Spectral gap of a quantum graph with twelve vertices and 20 wires

The wires are AB, AC, BC, BG, DE, HJ, KL of length 1; AD, CL, DF, EG, EJ, FI, FL, GH, GL, HI, IK, IL, JK of length 2. The Hamiltonian is −d²/dx², with ψ continuous and outgoing slopes that add up to zero at each vertex, so λ₁ = 0. Bound the gap λ₂. Which wire's length matters most?

Bounds are rounded outwards (lower ones down, upper ones up). Percentages and ratios come from the printed bounds.

No single cut disconnects the graph, so rearrangement compares it with a ring of the same length 33: λ₂ ≥ 4π²/1089 ≥ 0.0362.

From above, take ψ linear on each wire, with A = 8, B = 7, C = 7, D = 4, E = 3, F = −3, G = 3, H = −3, I = −6, J = −3, K = −5, L = −2.

wire | ℓ | ∫ψ′² | ∫ψ | ∫ψ²
AB | 1 | 1 | 15/2 | 169/3
AC | 1 | 1 | 15/2 | 169/3
AD | 2 | 8 | 12 | 224/3
BC | 1 | 0 | 7 | 49
BG | 1 | 16 | 5 | 79/3
CL | 2 | 81/2 | 5 | 26
DE | 1 | 1 | 7/2 | 37/3
DF | 2 | 49/2 | 1 | 26/3
EG | 2 | 0 | 6 | 18
EJ | 2 | 18 | 0 | 6
FI | 2 | 9/2 | −9 | 42
FL | 2 | 1/2 | −5 | 38/3
GH | 2 | 18 | 0 | 6
GL | 2 | 25/2 | 1 | 14/3
HI | 2 | 9/2 | −9 | 42
HJ | 1 | 0 | −3 | 9
IK | 2 | 1/2 | −11 | 182/3
IL | 2 | 8 | −8 | 104/3
JK | 2 | 2 | −8 | 98/3
KL | 1 | 9 | −7/2 | 13
all | 33 | 339/2 | −1 | 591

With its mean removed, λ₂ ≤ (339/2)/(591 − (−1)²/33) = 11187/39004 ≤ 0.2869.

On all such functions, ∫ψ′² − 0.27∫ψ² has the diagonal (2.14, 2.73, 2.14, 1.55, 1.55, 0.96, 1.87, 1.55, 1.28, 1.55, 1.55, 2.19) and the off-diagonals −1.045 for ℓ = 1 and −0.59 for ℓ = 2. Of its pivots 2.14, 2.22, 0.540, 0.905, 0.344, −0.774, 9.03, 1.51, 0.818, 0.957, 0.609, 1.21, one is negative, so these functions' gap exceeds 0.27. The rest of a general ψ vanishes at the vertices, adds its energy without a cross term, and costs at least π²/4. By Cauchy–Schwarz, 1/λ₂ ≤ 1/0.27 + 4/π², so λ₂ ≥ 0.2433. Dividing the wires into equal elements, the same two arguments give:

length | nodes | lower | upper | width/upper | time
1 | 25 | 0.2670 | 0.2746 | 2.8% | 2 ms
1/2 | 58 | 0.2681 | 0.2700 | 0.70% | 3 ms
1/4 | 124 | 0.26836 | 0.26883 | 0.17% | 9 ms
1/8 | 256 | 0.26842 | 0.26855 | 0.048% | 40 ms

On a wire of length ℓ, a solution of energy k² is fixed by its end values, which allows an exact count. The number of levels below k² is Σ⌊kℓ/π⌋ plus the number of negative Gaussian pivots of the vertex matrix with diagonal Σ cot kℓ and off-diagonals −1/sin kℓ.

Here every kℓ is below π, so only the pivots count.

k | pivots, A to L | count
0.51812 | 4.10, 4.27, 0.978, 1.56, 0.321, −6.15, 10.6, 2.81, 1.38, 1.64, 0.673, 0.00026 | 1
0.51813 | 4.10, 4.27, 0.978, 1.56, 0.321, −6.16, 10.6, 2.81, 1.38, 1.64, 0.673, −0.0030 | 2

The count alone gives 0.268448 ≤ λ₂ ≤ 0.268459, and its lower bound is 7.4 times the first one.

Shortening a wire cannot lower λ₂. Here each in turn loses a length of 1/2.

wire | trial ψ at its vertices | new λ₂ ≥ | new λ₂ ≤ | change of midpoint
CL | 7, −2 | 0.28761 | 0.28762 | +7.1%
DF | 4, −3 | 0.27857 | 0.27858 | +3.8%
EJ | 3, −3 | 0.27605 | 0.27606 | +2.8%
GH | 3, −3 | 0.27736 | 0.27737 | +3.3%
GL | 3, −2 | 0.27479 | 0.27480 | +2.4%
AD | 8, 4 | 0.28093 | 0.28094 | +4.6%
BG | 7, 3 | 0.28374 | 0.28375 | +5.7%
IL | −6, −2 | 0.27661 | 0.27662 | +3.0%
FI | −3, −6 | 0.27624 | 0.27625 | +2.9%
HI | −3, −6 | 0.27598 | 0.27599 | +2.8%
KL | −5, −2 | 0.27761 | 0.27762 | +3.4%
JK | −3, −5 | 0.27312 | 0.27313 | +1.7%
AB | 8, 7 | 0.28094 | 0.28095 | +4.7%
AC | 8, 7 | 0.28110 | 0.28111 | +4.7%
DE | 4, 3 | 0.27211 | 0.27212 | +1.4%
FL | −3, −2 | 0.26969 | 0.26971 | +0.46%
IK | −6, −5 | 0.27660 | 0.27661 | +3.0%
BC | 7, 7 | 0.27801 | 0.27802 | +3.6%
EG | 3, 3 | 0.27097 | 0.27098 | +0.94%
HJ | −3, −3 | 0.27008 | 0.27009 | +0.61%

Among these, the largest rise is 7.1%, for CL.